Replacing the long-range repulsion in a 10-dot piece of the triangular lattice by a short-range lower bound

The dots, with one orbital each, lie on a triangular grid:

 1   2   3   4
   5       6
 7   8   9
      10

The 14 nearest-neighbour bonds are 1–2–3–4, 7–8–9–10, 1–5, 2–5, 3–6, 4–6, 5–7, 5–8, 6–9 and 8–10. The Hamiltonian is H = −t Σ hᵢⱼ + U Σ nᵢ↑nᵢ↓ + Σ Vᵢⱼnᵢnⱼ, where hᵢⱼ = Σσ (c†ᵢσ cⱼσ + h.c.) hops along a bond. Here t = 1 and U = 20, so energies are in units of t. The last sum has each pair of dots once. At r spacings apart, Vᵢⱼ is 8/r rounded to 0.01.

E₀ is the lowest energy of this finite extended Hubbard model with four electrons. How much of the repulsion can a short-range model keep, while staying below it as an operator?

Bounds are rounded outwards (lower ones down, upper ones up), and the uniform repulsion W is rounded down. Errors come from the printed numbers.

Up to one-body terms the repulsion is ½Σᵢⱼ Vᵢⱼnᵢnⱼ, with Vᵢᵢ = U. Its rows for inequivalent dots are:
dot 1: 20.00, 8.00, 4.00, 2.67, 8.00, 3.02, 4.62, 4.00, 3.02, 2.67
dot 2: 8.00, 20.00, 8.00, 4.00, 8.00, 4.62, 4.00, 4.62, 4.00, 3.02
dot 3: 4.00, 8.00, 20.00, 8.00, 4.62, 8.00, 3.02, 4.00, 4.62, 3.02
dot 4: 2.67, 4.00, 8.00, 20.00, 3.02, 8.00, 2.31, 3.02, 4.00, 2.67
dot 5: 8.00, 8.00, 4.62, 3.02, 20.00, 4.00, 8.00, 8.00, 4.62, 4.00
dot 7: 4.62, 4.00, 3.02, 2.31, 8.00, 3.02, 20.00, 8.00, 4.00, 4.62

Put xᵢ = nᵢ − ρᵢ, with ρ = (0.72, 0.23, 0.12, 0.79, 0.12, 0.12, 0.83, 0.12, 0.23, 0.72) rounded from the symmetry-averaged density of H's numerical ground state, so that Σxᵢ = 0; all eigenvalues below are on such neutral vectors. If V − W is positive semidefinite on them, dropping ½x·(V − W)x can only lower the energy. This is Onsager's argument, and it leaves the repulsion W and a one-body potential. The simpler model's ground state, tried in the full H, also gives an upper bound. A uniform on-site W can be as large as V's least eigenvalue, 9.240, whose charge pattern is (0.00, 0.41, −0.41, 0.00, −0.41, 0.41, 0.00, 0.41, −0.41, 0.00). With W = 9.24, the dropped term's mean in H's numerical ground state is spread over V's eigenvectors as follows.

eigenvalue v | ⟨x²⟩ along it | ½(v − 9.24)⟨x²⟩
9.240 | 0.1520 | 0.000
9.843 | 0.2727 | 0.082
10.015 | 0.2192 | 0.085
11.245 | 0.2290 | 0.230
13.281 | 0.2645 | 0.534
13.389 | 0.2332 | 0.484
16.128 | 0.0841 | 0.290
24.685 | 0.0262 | 0.202
26.686 | 0.0268 | 0.234

A small semidefinite program then chooses, for each of three ranges, a W that is positive semidefinite on neutral vectors and makes that mean nearly least, and V − W ⪰ 0 is checked exactly after rounding. The table has one entry of each symmetry class where some W isn't 0.

dot or pair | V | W on-site | W up to one bond | W up to two bonds
1 | 20.00 | 11.97 | 15.79 | 17.32
2 | 20.00 | 8.92 | 14.87 | 15.99
3 | 20.00 | 8.29 | 12.57 | 16.37
4 | 20.00 | 11.93 | 13.71 | 17.28
5 | 20.00 | 8.90 | 13.52 | 15.44
7 | 20.00 | 12.08 | 13.20 | 17.57
1–2 | 8.00 | 0 | 3.73 | 4.98
1–5 | 8.00 | 0 | 3.04 | 4.80
2–3 | 8.00 | 0 | 2.59 | 4.24
2–5 | 8.00 | 0 | 2.69 | 3.73
3–4 | 8.00 | 0 | 1.48 | 5.08
3–6 | 8.00 | 0 | 1.20 | 4.38
5–7 | 8.00 | 0 | 2.56 | 4.59
5–8 | 8.00 | 0 | 2.22 | 3.45
1–3 | 4.00 | 0 | 0 | 0.98
1–7 | 4.62 | 0 | 0 | 2.21
1–8 | 4.00 | 0 | 0 | 0.80
2–4 | 4.00 | 0 | 0 | 1.14
2–6 | 4.62 | 0 | 0 | 0.86
2–7 | 4.00 | 0 | 0 | 0.83
2–8 | 4.62 | 0 | 0 | 0.35
3–5 | 4.62 | 0 | 0 | 0.62

Each interacting model's energy is certified by Cholesky factorization in every spin sector, in about 0.3 s. The best determinant found, which breaks spin symmetry with |n↑ − n↓| up to 0.87, gives 16.423, which is 0.131 above the last row's upper bound. Errors are measured from that bound, as shares of this correlation energy.

W | largest eigenvalue of V − W | dropped term's mean in H's state | Σ⟨nᵢ↑nᵢ↓⟩ in the simpler model | E₀ ≥ | E₀ ≤ | lower bound's error
none (Hartree) | 26.69 | 9.106 | 1.11 | −11.168 | 48.601 | 20962%
uniform on-site | 17.45 | 2.141 | 0.06 | 11.456 | 21.199 | 3692%
on-site | 16.75 | 1.350 | 0.05 | 12.865 | 20.518 | 2616%
up to one bond | 9.47 | 0.423 | 0.02 | 15.720 | 17.141 | 437%
up to two bonds | 1.49 | 0.169 | 0.01 | 16.114 | 16.302 | 136%
all of V | 0.00 | 0.000 | 0.01 | 16.291 | 16.292 | –

A lower bound loses the dropped mean plus whatever the simpler model gains by relaxing: in the row “on-site”, 1.350 + 2.077 = 3.427. Cutting V off in the fluctuations x, while keeping the one-body potential, isn't safe. Taking U alone or U and the bonds' Vᵢⱼ as W leaves least eigenvalues of −10.76 and −10.93 in V − W, and gives energies of about 19.716 and 16.175, the first of which is above E₀. The uniform model's lowest state is a triplet, while the full model's is a singlet.